A particle in a convex octagon

The vertices are A(0, 0), B(4, 0), C(6, 1), D(7, 3), E(8, 6), F(4, 7), G(3, 7) and H(1, 3). Bound the lowest eigenvalue λ of the continuum −∇² with hard walls.

Bounds are rounded outwards (lower ones down, upper ones up), and mean energies are rounded up. Gaps and errors come from the printed bounds.

Each side has a linear function d that vanishes on it, and a point's distance from it is d/|∇d|.

side | function | length | value at (4, 3) | length/distance
AB | d₁ = y | 4 | 3 | 4/3
BC | d₂ = 2y + 4 − x | √5 | 6 | 5/6
CD | d₃ = y + 11 − 2x | √5 | 6 | 5/6
DE | d₄ = y + 18 − 3x | √10 | 9 | 10/9
EF | d₅ = 32 − x − 4y | √17 | 16 | 17/16
FG | d₆ = 7 − y | 1 | 4 | 1/4
GH | d₇ = 2x + 1 − y | 2√5 | 6 | 5/3
HA | d₈ = 3x − y | √10 | 9 | 10/9

The area is S = 37, the perimeter P = 24.392, and the last column adds up to Q = 8.2014. As d₃ + d₇ = 12, the inradius is R ≤ 12/(√5 + √5) ≤ 2.684. With j = 2.4048255… the first zero of J₀, the classical inequalities for convex regions give:

name | inequality | bound
Hersch | λ ≥ (π/2R)² | 0.3425
Makai | λ ≥ (πP/4S)² | 0.2680
Faber–Krahn | λ ≥ πj²/S | 0.4910
Pólya–Szegő | λ ≤ j²Q/2S | 0.6410
Pólya | λ ≤ (πP/2S)² | 1.073

Next, |∇ψ|² = (1/10)(∂xψ + 3∂yψ)² + (1/10)(3∂xψ − ∂yψ)². The longest chords in these directions are (7/3)×(1, 3) (between G and (2/3, 0)) and (12/7)×(3, −1) (between H and (43/7, 9/7)). On a chord t×v, the squared derivative along v costs at least π²/t², so λ ≥ π²(9/490 + 49/1440) ≥ 0.5171.

Barta's bound is the infimum of −∇²φ/φ for a positive φ. With φ = d₁^0.9 d₂^0.1 d₃^0.2 d₄^0.7 d₅^0.8 d₆^0.2 d₇^0.5 d₈^0.5 that ratio is

0.09/d₁² + 0.45/d₂² + 0.8/d₃² + 2.1/d₄² + 2.72/d₅² + 0.16/d₆² + 1.25/d₇² + 2.5/d₈² − 0.36/(d₁d₂) − 0.36/(d₁d₃) − 1.26/(d₁d₄) + 5.76/(d₁d₅) + 0.36/(d₁d₆) + 0.9/(d₁d₇) + 0.9/(d₁d₈) − 0.16/(d₂d₃) − 0.7/(d₂d₄) + 1.12/(d₂d₅) + 0.08/(d₂d₆) + 0.4/(d₂d₇) + 0.5/(d₂d₈) − 1.96/(d₃d₄) + 0.64/(d₃d₅) + 0.08/(d₃d₆) + 1/(d₃d₇) + 1.4/(d₃d₈) + 1.12/(d₄d₅) + 0.28/(d₄d₆) + 4.9/(d₄d₇) + 7/(d₄d₈) − 1.28/(d₅d₆) − 1.6/(d₅d₇) − 0.8/(d₅d₈) − 0.2/(d₆d₇) − 0.2/(d₆d₈) − 3.5/(d₇d₈).

Exact Bernstein coefficients on 20 triangles show it to be at least 0.414. At (4.4, 3.3), where d = (3.3, 6.2, 5.5, 8.1, 14.4, 3.7, 6.5, 9.9), it is 0.4155. This bound is below Faber–Krahn's.

Crouzeix–Raviart elements prove λ₂ ≥ 1.13, so Temple's bound is mean − variance/(1.13 − mean). The trial states are d₁d₂d₃d₄d₅d₆d₇d₈ times a polynomial. The mean energy and variance below belong to the polynomial that is best for Temple, and Rayleigh's upper bound has its own.

degree | terms | mean | variance | Temple | Rayleigh | gap/Rayleigh | time
0 | 1 | 0.6902 | 0.591 | no bound | 0.6902 | – | 9 ms
1 | 3 | 0.6749 | 0.479 | no bound | 0.6696 | – | 10 ms
2 | 6 | 0.6316 | 0.436 | no bound | 0.5984 | – | 10 ms
4 | 15 | 0.6213 | 0.387 | no bound | 0.5738 | – | 20 ms
6 | 28 | 0.6161 | 0.333 | no bound | 0.5648 | – | 30 ms
8 | 45 | 0.6119 | 0.2895 | 0.0531 | 0.5611 | 91% | 60 ms

Lehmann–Goerisch with 1196 quintic finite-element functions gives 0.5575673 ≤ λ ≤ 0.5575675. Measured from the latter, Temple's error at degree 8 is about 140 times Rayleigh's. At H, with 171.9°, ψ grows as r^1.05, but these polynomials as r².